Lowest level of a polyomino of 17 squares with free, hard and attractive walls

· · · · A · ·
· · · B C D ·
· · · E F G ·
· · · H I J K
L M N O P Q ·

In the union of these 17 unit squares, a particle has the energy ∫|∇ψ|² + ∮αψ², so that ∂ψ/∂n + αψ = 0 on the boundary. Here α = −0.5 along the left of BEH and the bottom of K; α = ∞ (hard, ψ = 0) along the left of L, the top of LMN and the top of D; and α = 0 (free, or Neumann) on every other wall. Bound the lowest eigenvalue λ, in the continuum, and decide its sign. Which shared edges matter most to the lower bound?

Bounds are rounded outwards (lower ones down, upper ones up). Gaps and losses come from the printed numbers.

Along a straight run of squares, the energy per unit probability is at least the lowest level of an interval with the same length and end coefficients.

direction | runs | length | α at the ends | level ≥
along x | A | 1 | 0, 0 | 0
along x | BCD, EFG | 3 | −0.5, 0 | −0.293
along x | HIJK | 4 | −0.5, 0 | −0.267
along x | LMNOPQ | 6 | 0, ∞ | 0.068
along y | ACFIP | 5 | 0, 0 | 0
along y | BEHO | 4 | 0, 0 | 0
along y | DGJQ | 4 | 0, ∞ | 0.154
along y | K | 1 | −0.5, 0 | −0.596
along y | L, M, N | 1 | 0, ∞ | 2.467

No square's two runs are cheaper than K's, so slicing gives λ ≥ −0.863.

From above, try a piecewise bilinear ψ with these corner values:

 ·  ·  ·  ·  4  5  ·  ·
 ·  ·  · 19  9  0  0  ·
 ·  ·  · 18 11  7  6  ·
 ·  ·  · 14 10 10 12 15
 0  0  0  0  8 10 14 20
 0  0  0  3  6 10 11  ·

Summed over A to Q, ∫|∇ψ|² = (196 + 444 + 400 + 256 + 228 + 46 + 132 + 552 + 16 + 64 + 204 + 0 + 0 + 36 + 208 + 64 + 60)/6 = 1453/3 and ∫ψ² = (802 + 7530 + 1834 + 508 + 6432 + 3268 + 2820 + 2544 + 3256 + 4792 + 8472 + 0 + 0 + 36 + 748 + 2632 + 4584)/36 = 25129/18. The integral of ψ² is 957 where α = −0.5. So λ ≤ 105/25129 ≤ 0.004179.

Hersch's method gives each shared edge its own number p, and adds p∫ψ² over that edge to the energy on one side and −p∫ψ² on the other, which changes nothing in total. Each square then separates into intervals with these Robin coefficients at their ends (α at walls), and λ is at least the lowest square's level. The table gives each interval's two coefficients and its ground state, with rounded constants and coordinates measured within the square, and adds up the exact levels, each rounded down.

square | x ends: ground state | y ends: ground state | level ≥
A | (0, 0): 1 | (−0.14, 0): cosh(0.383(1−y)) | −0.147
B | (−0.5, 0.58): sinh(0.452(1−x) + 1.0) | (0.06, 0): cos(0.243(1−y)) | −0.205 + 0.058 = −0.147
C | (−0.58, 1.01): sinh(0.369(1−x) + 0.38) | (−0.13, 0.14): sinh(0.0904(1−y) + 0.77) | −0.137 − 0.009 = −0.146
D | (−1.01, 0): cosh(1.21(1−x)) | (−0.51, ∞): sin(1.15(1−y)) | −1.460 + 1.333 = −0.127
E | (−0.5, 0.43): cosh(0.540(1−x) + 1.1) | (0.23, −0.06): cos(0.384y − 0.54) | −0.292 + 0.147 = −0.145
F | (−0.43, 0.19): cosh(0.591(1−x) + 0.33) | (0.08, 0.13): cos(0.454y − 0.17) | −0.349 + 0.205 = −0.144
G | (−0.19, 0): cosh(0.450(1−x)) | (−0.3, 0.51): sin(0.231(1−y) + 0.42) | −0.203 + 0.053 = −0.150
H | (−0.5, 0.18): cosh(0.676(1−x) + 0.27) | (0.78, −0.23): cos(0.559y − 0.95) | −0.458 + 0.312 = −0.146
I | (−0.18, 0.01): cosh(0.427(1−x) + 0.023) | (0.13, −0.08): cos(0.197y − 0.58) | −0.182 + 0.038 = −0.144
J | (−0.01, −0.53): cosh(0.804x − 0.012) | (0.22, 0.3): cos(0.705y − 0.30) | −0.647 + 0.496 = −0.151
K | (0.53, 0): cos(0.670(1−x)) | (−0.5, 0): cosh(0.772(1−y)) | 0.448 − 0.596 = −0.148
L | (∞, −1.75): sinh(1.62x) | (0, ∞): cos(πy/2) | −2.617 + 2.467 = −0.150
M | (1.75, −1.62): sinh(1.61x + 1.6) | (0, ∞): cos(πy/2) | −2.608 + 2.467 = −0.141
N | (1.62, −1.61): sinh(1.61x + 2.9) | (0, ∞): cos(πy/2) | −2.591 + 2.467 = −0.124
O | (1.61, −0.09): sin(0.945x + 0.53) | (0, −0.78): cosh(1.02y) | 0.893 − 1.032 = −0.139
P | (0.09, −0.09): exp(0.09x) | (0, −0.13): cosh(0.369y) | −0.009 − 0.136 = −0.145
Q | (0.09, 0): cos(0.296(1−x)) | (0, −0.22): cosh(0.487y) | 0.087 − 0.238 = −0.151

Hence λ ≥ −0.151, set by J and Q. Subdividing tightens this. Each row below uses the optimal p on its grid for the lower bound, and Rayleigh–Ritz with piecewise biquadratic functions for the upper one. The best trial state's kinetic energy is 0.314. Graded parts grow as 1:3:5:… from both ends.

parts per side | numbers p | functions | lower | upper | gap/kinetic energy | time
1 | 22 | 81 | −0.146 | −0.049 | 31% | 8 ms
2 equal | 112 | 299 | −0.122 | −0.062 | 19% | 20 ms
4 graded | 496 | 1143 | −0.101 | −0.073 | 8.9% | 50 ms
8 graded | 2080 | 4463 | −0.0893 | −0.0781 | 3.6% | 0.2 s
16 graded | 8512 | 17631 | −0.0845 | −0.0799 | 1.5% | 1.2 s

The attraction pulls λ below zero, which row 1 above is the first to prove.

The undivided squares give −0.1454 with optimal p. Here one edge at a time is held at p = 0, a plain Neumann cut, and the others are re-optimized.

edge | size of its best p | λ ≥ | loss
J–K | 0.53 | −0.5956 | 0.4502
B–C | 0.58 | −0.2272 | 0.0818
H–O | 0.78 | −0.2034 | 0.0580
N–O | 1.62 | −0.1931 | 0.0477
C–D | 1.01 | −0.1754 | 0.0300
E–F | 0.43 | −0.1712 | 0.0258
E–H | 0.23 | −0.1665 | 0.0211
G–J | 0.30 | −0.1580 | 0.0126
D–G | 0.52 | −0.1570 | 0.0116
J–Q | 0.22 | −0.1528 | 0.0074
A–C | 0.14 | −0.1526 | 0.0072
B–E | 0.06 | −0.1482 | 0.0028
H–I | 0.17 | −0.1482 | 0.0028
F–G | 0.19 | −0.1477 | 0.0023

No other edge costs more than the last row. The largest p, 1.75 at L–M, isn't the most needed: its two squares hold <0.1% of the best trial state, and those of J–K hold 24%.